Bounds on the spin states of a linear bridge between two e_g² ions

The cluster has five orbitals and six electrons, with model parameters in eV:
- ion A: orbitals z² and x²−y² at ε = −4.8; U = 4, J = 0.6
- ligand L: orbital z at ε = 0; no interaction
- ion B: orbitals z² and x²−y² at ε = −4.8, with x²−y² raised by 0.5; U = 4, J = 0.6
Each atom has Σ εᵢnᵢ + U Σ nᵢ↑nᵢ↓, plus Kanamori's (U − 5J/2)nᵢnⱼ − 2J Sᵢ·Sⱼ + J(c†ᵢ↑c†ᵢ↓cⱼ↓cⱼ↑ + h.c.) for each pair of its orbitals. The hopping −t Σσ (c†ᵢσ cⱼσ + h.c.) has t = 0.6 for A(z²)–L(z) and B(z²)–L(z).

E(S) is this finite model's lowest energy with total spin S, measured from −14.3 eV, the rounded minimum without hopping. Which spin is lowest, and how much of the Hilbert space does a proof need?

Bounds are rounded outwards (lower ones down, upper ones up, after a tiny safety margin that can shift even round values). Unless stated otherwise, differences and percentages come from the printed numbers, and those marked ≤ are rounded up.

Write n(s) for an atom with n electrons and spin s. The atomic multiplets used below are
- A: 1(1/2) at −4.8; 2(1) at −7.4; 2(0) at −6.2; 3(1/2) at −5.4
- L: 0 for any filling
- B: 1(1/2) at −4.3; 2(1) at −6.9; 2(0) at −5.7; 3(1/2) at −4.9

Sort the states of spin S into classes by the multiplet on each atom. If a state's parts have lengths xₖ, then ⟨H⟩ ≥ Σ fₖxₖ² − 2Σ τₖₗxₖxₗ, where fₖ is class k's atomic energy and τₖₗ, for l < k, is the norm of the hopping between two classes. So this comparison matrix's lowest eigenvalue bounds E(S) from below. H also conserves the parity of the electron count in each of {A(z²), L(z), B(z²)}, A(x²−y²) and B(x²−y²), so each parity sector can have its own matrix, and E(S) is at least the least of their bounds. Numerically a lowest state lies in (even, odd, odd) for S = 0, 1 and 2. There the matrix has nine classes for S = 0, 10 classes for S = 1 and three classes for S = 2.

class | A L B | f | τ to earlier rows, S = 0 | τ to earlier rows, S = 1 | τ to earlier rows, S = 2 | x² at the bound, S = 0 | true weight
1 | 2(1) 2(0) 2(1) | 0 | – | – | – | 0.834 | 0.834
2 | 2(0) 2(0) 2(1) | 1.2 | no such state | – | no such state | – | –
3 | 2(1) 2(0) 2(0) | 1.2 | no such state | – | no such state | – | –
4 | 2(1) 1(1/2) 3(1/2) | 2 | 0.600 to 1 | 0.600 to 1, 0.600 to 3 | 0.600 to 1 | 0.076 | 0.076
5 | 3(1/2) 1(1/2) 2(1) | 2 | 0.600 to 1 | 0.600 to 1, 0.600 to 2 | 0.600 to 1 | 0.076 | 0.076
6 | 2(0) 2(0) 2(0) | 2.4 | – | no such state | no such state | 0.00006 | 0.00006
7 | 2(0) 1(1/2) 3(1/2) | 3.2 | 0.600 to 6 | 0.600 to 2 | no such state | 0.0003 | 0.0003
8 | 3(1/2) 1(1/2) 2(0) | 3.2 | 0.600 to 6 | 0.600 to 3 | no such state | 0.0003 | 0.0003
9 | 3(1/2) 0(0) 3(1/2) | 4 | 0.735 to 4, 0.735 to 5, 0.424 to 7, 0.424 to 8 | 0.735 to 4, 0.735 to 5, 0.424 to 7, 0.424 to 8 | no such state | 0.009 | 0.009
10 | 1(1/2) 2(0) 3(1/2) | 4.6 | 0.735 to 4, 0.424 to 7 | 0.735 to 4, 0.424 to 7 | no such state | 0.002 | 0.002
11 | 3(1/2) 2(0) 1(1/2) | 4.6 | 0.735 to 5, 0.424 to 8 | 0.735 to 5, 0.424 to 8 | no such state | 0.002 | 0.002

With their entries unrounded, the matrices' lowest eigenvalues are at least −0.3615, −0.4062 and −0.3115. Next, keep all states below a cut in f. Alone they give an upper bound. Keeping their coupling to the rest, whose own block is replaced by floors from its comparison matrix, gives a lower bound. For S = 0 the cuts keep 1, 9 and 38 of 50 states. The last row is a verified diagonalization, and the others took 0.2 s in all.

method | E(0) | E(1) | E(2)
classes by charge alone | ≥ −0.676 | ≥ −0.679 | ≥ −0.312
classes by multiplet | ≥ −0.363 | ≥ −0.433 | ≥ −0.312
classes by multiplet and parity | ≥ −0.362 | ≥ −0.407 | ≥ −0.312
cut at 1 eV | [−0.362, 0.001] | [−0.407, 0.001] | [−0.312, 0.001]
cut at 3 eV | [−0.362, −0.311] | [−0.348, −0.311] | [−0.312, −0.311]
cut at 6 eV | [−0.362, −0.361] | [−0.347, −0.346] | [−0.312, −0.311]
all states | [−0.3615, −0.3614] | [−0.3461, −0.3460] | [−0.3115, −0.3114]

For S = 0 the multiplet bound in the sector shown is tight to 10⁻⁶ eV before rounding. The ground state is a singlet, and the triplet is 15.3 to 15.5 meV higher. Given its upper bound, the rows down to the cut at 3 eV already exclude the other spins shown. Comparing the bounds by multiplet and parity with each other would wrongly favour S = 1. Successive intervals from S = 0 are in the ratio 1 : 2.25, where a Heisenberg coupling gives 1 : 2 and pure double exchange gives equal ones.

With every hopping scaled, the bound by multiplet and parity and a numerical eigenvector give these brackets.

factor | E(0) | E(1) | E(2) | width/|E(0)|
0.25 | [−0.02252, −0.02251] | [−0.02273, −0.02242] | [−0.02226, −0.02225] | ≤0.05%
0.5 | [−0.09025, −0.09024] | [−0.0936, −0.0889] | [−0.08628, −0.08627] | ≤0.02%
1.5 | [−0.80299, −0.80298] | [−0.956, −0.757] | [−0.61865, −0.61864] | ≤0.01%
2 | [−1.38101, −1.38100] | [−1.666, −1.310] | [−0.96978, −0.96977] | ≤0.01%